Adding strictly correlated electrons to 6 sites of a triangular lattice

A finite lattice model has any number of electrons, at most one per site. Along two unit vectors at 60°, the sites are A (0,0), B (1,0), C (2,0), D (0,1), E (1,1), F (0,2):

  A B C
   D E
    F

The gate-screened pair energy 100(1/r − 1/√(r² + 4)) is rounded to w = 55, 20, 15 at squared distances r² = 1, 3, 4. For 0 ≤ x ≤ 0.9 the mean occupations are ρ = A 0.9, B 0.9, C 0.1 + x, D 0.4, E 0.1 + x, F x. A plan is a mixture of configurations (lists of occupied sites) with these means, and V(x) is the least mean repulsion of any plan.

The pair energies are
   B  C  D  E  F
A 55 15 55 20 15
B    55 55 55 20
C       20 55 15
D          55 55
E             55

Lower bounds. For a potential u on the sites, let c be the least of repulsion minus summed u over the 64 configurations. Averaging over a plan gives V(x) ≥ c + Σ u_i ρ_i(x), a line of slope u_C + u_E + u_F. Each u below is optimal at the stated x, and a configuration that attains c is in brackets.
1. At x = 0, u = (110, 145, 70, 110, 75, 35) has c = 125 − 325 = −200 (ABC) and Σuρ = 288 + 180x, so V ≥ 88 + 180x.
2. At x = 0.9, u = (160, 240, 160, 240, 240, 160) has c = 600 − 1200 = −600 (ABCDEF) and Σuρ = 496 + 560x, so V ≥ −104 + 560x.
3. Lines 1 and 2 cross at x ≈ 0.51, where u = (130, 205, 130, 170, 175, 95) has c = 255 − 640 = −385 (ABCE) and Σuρ = 400 + 400x, so V ≥ 15 + 400x.
4. Lines 1 and 3 cross at x ≈ 0.33, where u = (130, 165, 90, 165, 130, 85) has c = 255 − 550 = −295 (ABCD) and Σuρ = 353.5 + 305x, so V ≥ 58.5 + 305x.
5. Lines 2 and 3 cross at x ≈ 0.74, where u = (140, 215, 140, 185, 185, 110) has c = 360 − 790 = −430 (ABCDF) and Σuρ = 426 + 435x, so V ≥ −4 + 435x.
6. Lines 1 and 4 cross at x ≈ 0.24, where u = (120, 160, 85, 125, 90, 50) has c = 175 − 415 = −240 (ABCF) and Σuρ = 319.5 + 225x, so V ≥ 79.5 + 225x.
7. Lines 3 and 4 cross at x ≈ 0.46, where u = (130, 200, 125, 165, 170, 90) has c = 255 − 625 = −370 (ABCE) and Σuρ = 392.5 + 385x, so V ≥ 22.5 + 385x.
8. Lines 3 and 5 cross at x ≈ 0.54, where u = (140, 215, 140, 180, 185, 105) has c = 360 − 785 = −425 (ABCEF) and Σuρ = 424 + 430x, so V ≥ −1 + 430x.
9. Lines 2 and 5 cross at x = 0.8, where u = (145, 225, 145, 225, 225, 145) has c = 440 − 965 = −525 (ABCDE) and Σuρ = 460 + 515x, so V ≥ −65 + 515x.
10. Lines 1 and 6 cross at x ≈ 0.19, where u = (110, 150, 75, 115, 80, 40) has c = 125 − 335 = −210 (ABC) and Σuρ = 295.5 + 195x, so V ≥ 85.5 + 195x.
11. Lines 4 and 6 cross at x ≈ 0.26, where u = (120, 160, 85, 155, 120, 80) has c = 175 − 445 = −270 (ABCF) and Σuρ = 334.5 + 285x, so V ≥ 64.5 + 285x.
12. Lines 5 and 9 cross at x ≈ 0.76, where u = (140, 215, 140, 215, 215, 140) has c = 360 − 850 = −490 (ABCDF) and Σuρ = 441 + 495x, so V ≥ −49 + 495x.

Upper bounds. At both ends, and wherever the highest line changes, a plan attains it:
x = 0: 0.5 AB + 0.2 ABD + 0.1 ABE + 0.1 ACD + 0.1 BD costs 0.5·55 + 0.2·165 + 0.1·130 + 0.1·90 + 0.1·55 = 88.
Lines 1 and 10, x = 2.5/15 = 1/6: 4/15 ABE + 0.2 ABD + 1/6 ABC + 1/6 ABF + 0.1 ACD + 0.1 BD costs (4/15)·130 + 0.2·165 + (1/6)·125 + (1/6)·90 + 0.1·90 + 0.1·55 = 118.
Lines 10 and 6, x = 6/30 = 0.2: 0.3 ABE + 0.2 ABD + 0.2 ABF + 0.1 ABC + 0.1 ACD + 0.1 BCD costs 0.3·130 + 0.2·165 + 0.2·90 + 0.1·125 + 0.1·90 + 0.1·130 = 124.5.
Lines 6 and 11, x = 15/60 = 0.25: 0.35 ABE + 0.2 ABD + 0.15 ABCF + 0.1 ABF + 0.1 ACD + 0.1 BCD costs 0.35·130 + 0.2·165 + 0.15·175 + 0.1·90 + 0.1·90 + 0.1·130 = 135.75.
Lines 11 and 4, x = 6/20 = 0.3: 0.3 ABCF + 0.3 ABE + 0.2 ABD + 0.1 ACD + 0.1 BDE costs 0.3·175 + 0.3·130 + 0.2·165 + 0.1·90 + 0.1·165 = 150.
Lines 4 and 7, x = 36/80 = 0.45: 0.45 ABCF + 0.2 ABDE + 0.15 ABE + 0.1 ACDE + 0.1 BDE costs 0.45·175 + 0.2·295 + 0.15·130 + 0.1·220 + 0.1·165 = 195.75.
Lines 7 and 3, x = 7.5/15 = 0.5: 0.4 ABCF + 0.2 ABDE + 0.1 ABCE + 0.1 ABEF + 0.1 ACDE + 0.1 BDE costs 0.4·175 + 0.2·295 + 0.1·255 + 0.1·220 + 0.1·220 + 0.1·165 = 215.
Lines 3 and 8, x = 16/30 = 8/15: 11/30 ABCF + 0.2 ABDE + 1/6 ABEF + 0.1 ACDE + 0.1 BCDE + 1/15 ABCE costs (11/30)·175 + 0.2·295 + (1/6)·220 + 0.1·220 + 0.1·295 + (1/15)·255 = 685/3.
Lines 8 and 5, x = 3/5 = 0.6: 0.3 ABCF + 0.2 ABCEF + 0.2 ABDE + 0.1 ABEF + 0.1 ACDE + 0.1 BCDE costs 0.3·175 + 0.2·360 + 0.2·295 + 0.1·220 + 0.1·220 + 0.1·295 = 257.
Lines 5 and 12, x = 45/60 = 0.75: 0.6 ABCEF + 0.15 ABDE + 0.1 ACDE + 0.1 BCDF + 0.05 ABCDF costs 0.6·360 + 0.15·295 + 0.1·220 + 0.1·220 + 0.05·360 = 322.25.
Lines 12 and 9, x = 16/20 = 0.8: 0.6 ABCEF + 0.1 ABCDF + 0.1 ABDE + 0.1 ACDEF + 0.1 BCDE costs 0.6·360 + 0.1·360 + 0.1·295 + 0.1·360 + 0.1·295 = 347.
Lines 9 and 2, x = 39/45 = 13/15: 0.6 ABCEF + 2/15 ABCDE + 0.1 ACDEF + 0.1 BCDEF + 1/30 ABCDF + 1/30 ABDEF costs 0.6·360 + (2/15)·440 + 0.1·360 + 0.1·440 + (1/30)·360 + (1/30)·440 = 1144/3.
x = 0.9: 0.6 ABCEF + 0.1 ABCDE + 0.1 ABCDEF + 0.1 ACDEF + 0.1 BCDEF costs 0.6·360 + 0.1·440 + 0.1·600 + 0.1·360 + 0.1·440 = 400.
Mixing neighbouring plans attains it in between, so V is exact throughout. Its greatest sag below its end-to-end chord is 48.25, and relative to that the largest gap was 79% with 2 lines, 25% with 3, 15% with 4, 6.2% with 5 to 8 and 1.6% with 9 to 11.

At a kink two potentials are optimal, so their difference stops a combination of counts n from fluctuating:
x | slope | in every optimal plan
1/6 | 180 → 195 | n(BCDEF) = 2
0.2 | 195 → 225 | n(ABCDEF) = 3
0.25 | 225 → 285 | n(DEF) = 1
0.3 | 285 → 305 | 2n(ADE) + n(BCF) = 5
0.45 | 305 → 385 | 8n(E) + 7n(BC) + n(F) = 15, and also n(EF) = 1
0.5 | 385 → 400 | n(BCDEF) = 3
8/15 | 400 → 430 | n(ABCDEF) = 4
0.6 | 430 → 435 | n(DF) = 1
0.75 | 435 → 495 | n(DEF) = 2
0.8 | 495 → 515 | 2n(BDE) + n(ACF) = 7
13/15 | 515 → 560 | n(ABCDEF) = 5
For any bias b between 305 and 385, V(x) − bx is least at x = 0.45. Of the slope's overall rise of 380, the kinks where the total number is sharp carry 30 at x = 0.2 (three electrons), 30 at x = 8/15 (four electrons) and 45 at x = 13/15 (five electrons).